A particle in a polyiamond of 32 triangles

·· ·· ·· ·· ▲A ·· ·· ·· ·· ··
▼B ▲C ·· ▲D ▼E ▲F ▼G ▲H ▼I ··
▲J ▼K ▲L ▼M ▲N ▼O ▲P ▼Q ▲R ··
▼S ▲T ▼U ▲V ▼W ▲X ▼Y ▲Z ▼a ▲b
·· ▼c ·· ·· ·· ·· ·· ▼d ▲e ▼f

These equilateral triangles of side 1 are joined along their common edges. Bound the lowest eigenvalue λ₁ of the continuum −∇² with hard walls. Then enclose the next levels.

Bounds are rounded outwards (lower ones down, upper ones up), and the tabulated levels μ are rounded down. Gaps and ratios come from the printed bounds.

The area is 8√3, so Faber–Krahn gives λ₁ ≥ 1.311. Along the three lattice directions, chord lengths ℓ are at most (5, 5, 3) in O, P and Y; (5, 4, 3) in E, L, M, Q and U; (5, 3, 3) in F, N, V, W and X. Each chord costs at least π²/ℓ², |∇ψ|² is 2/3 of the three squared derivatives' sum, and no triangle, listed or not, has a smaller Σ1/ℓ² than the first, so λ₁ ≥ (2π²/3)(1/25 + 1/25 + 1/9) ≥ 1.257.

Crouzeix–Raviart functions are linear on each triangle and match only at edge midpoints. Their lowest level μ obeys μu = 16u − 4s, where s sums u over the other edges of an edge's two triangles. By Collatz–Wielandt, the largest s/u for any positive u on the 38 inner edges bounds μ from below:

edge | u | s | s/u ≤
AE | 26 | 37 + 54 = 91 | 3.500
BC | 6 | 20 | 3.334
CK | 20 | 6 + 21 + 43 = 70 | 3.500
DE | 37 | 26 + 50 + 54 = 130 | 3.514
DM | 50 | 37 + 62 + 78 = 177 | 3.540
EF | 54 | 26 + 37 + 48 + 80 = 191 | 3.538
FG | 48 | 54 + 80 + 35 = 169 | 3.521
FO | 80 | 54 + 48 + 91 + 91 = 284 | 3.550
GH | 35 | 48 + 24 + 50 = 122 | 3.486
HI | 24 | 35 + 50 = 85 | 3.542
HQ | 50 | 35 + 24 + 74 + 44 = 177 | 3.540
JK | 21 | 20 + 11 + 43 = 74 | 3.524
JS | 11 | 21 + 17 = 38 | 3.455
KL | 43 | 20 + 21 + 62 + 49 = 152 | 3.535
LM | 62 | 50 + 43 + 49 + 78 = 220 | 3.549
LU | 49 | 43 + 62 + 33 + 36 = 174 | 3.552
MN | 78 | 50 + 62 + 91 + 74 = 277 | 3.552
NO | 91 | 80 + 78 + 74 + 91 = 323 | 3.550
NW | 74 | 78 + 91 + 45 + 48 = 262 | 3.541
OP | 91 | 80 + 91 + 74 + 77 = 322 | 3.539
PQ | 74 | 50 + 91 + 77 + 44 = 262 | 3.541
PY | 77 | 91 + 74 + 51 + 56 = 272 | 3.533
QR | 44 | 50 + 74 + 30 = 154 | 3.500
Ra | 30 | 44 + 39 + 22 = 105 | 3.500
ST | 17 | 11 + 33 + 15 = 59 | 3.471
TU | 33 | 49 + 17 + 15 + 36 = 117 | 3.546
Tc | 15 | 17 + 33 = 50 | 3.334
UV | 36 | 49 + 33 + 45 = 127 | 3.528
VW | 45 | 74 + 36 + 48 = 158 | 3.512
WX | 48 | 74 + 45 + 51 = 170 | 3.542
XY | 51 | 77 + 48 + 56 = 181 | 3.550
YZ | 56 | 77 + 51 + 39 + 30 = 197 | 3.518
Za | 39 | 30 + 56 + 30 + 22 = 138 | 3.539
Zd | 30 | 56 + 39 + 11 = 106 | 3.534
ab | 22 | 30 + 39 + 8 = 77 | 3.500
bf | 8 | 22 + 6 = 28 | 3.500
de | 11 | 30 + 6 = 36 | 3.273
ef | 6 | 8 + 11 = 19 | 3.167

So μ ≥ 16 − 4×277/78 = 70/39, from MN. Liu's bound 1/λ₁ ≤ 1/μ + (0.1893h)² allows for what such functions miss on triangles of side h. With h = 1 it gives λ₁ ≥ 1.686. From above, take a continuous piecewise linear ψ with these values on the lattice with h = 1/2, where dots lie on the wall:

                     ·
                   ·   ·
 ·   ·   ·       ·   3   ·   ·   ·   ·   ·
   ·   0   ·   ·   7  10   9   7   3   ·
     ·   2   ·   9  15  17  15   9   ·
   ·   3   5  10  15  19  19  15   8   ·
 ·   2   5   8  12  16  17  16  12   6   ·
   ·   2   4   6   9  10  10  10   8   4   ·
     ·   1   ·   ·   ·   ·   ·   5   4   2   ·
       ·   ·                   ·   2   2   ·
         ·                       ·   ·   ·

With Σψ² = 4361 and Σψψ′ = 11344 over neighbouring pairs, λ₁ ≤ 32(13083 − 11344)/(13083 + 11344) ≤ 2.279. On finer meshes, the same two methods give:

h | edges | μ | lower | upper | gap/upper | time
1/2 | 172 | 2.024 | 1.987 | 2.267 | 12% | 10 ms
1/4 | 728 | 2.084 | 2.074 | 2.165 | 4.2% | 30 ms
1/8 | 2992 | 2.106 | 2.103 | 2.135 | 1.5% | 70 ms
1/16 | 12128 | 2.1138 | 2.113 | 2.125 | 0.56% | 1.3 s (also bounding λ₂ to λ₉)

The finest mesh also proves λ₂ ≥ ρ = 3.72. For a normalized trial state u of energy Λ < ρ and a field σ with div σ = −Λu, let η² = ∫|σ − ∇u|². Lehmann–Goerisch gives 1/λ₁ ≤ 1/Λ + ρη²/(Λ²(ρ − Λ)).

degree | triangles | η² | lower | upper Λ | gap/upper | time
2 | 128 | 0.018 | 2.090 | 2.132 | 2.0% | 20 ms
4 | 128 | 0.0041 | 2.1117 | 2.1212 | 0.45% | 30 ms
2 | 248, graded | 0.0029 | 2.1144 | 2.12122 | 0.32% | 20 ms
4 | 368, graded | 2.0×10⁻⁵ | 2.118554 | 2.1186014 | 0.0022% | 70 ms

With λ₆ ≥ 9.48 and five trial states of degree 4, the matrix form of the same bound gives:

level | Liu, h = 1/16 | lower | upper | upper over λ₁'s
2 | 3.726 | 3.74104 | 3.74124 | 1.77
3 | 4.969 | 4.98057 | 4.98067 | 2.35
4 | 6.497 | 6.51176 | 6.51188 | 3.07
5 | 7.124 | 7.14093 | 7.14111 | 3.37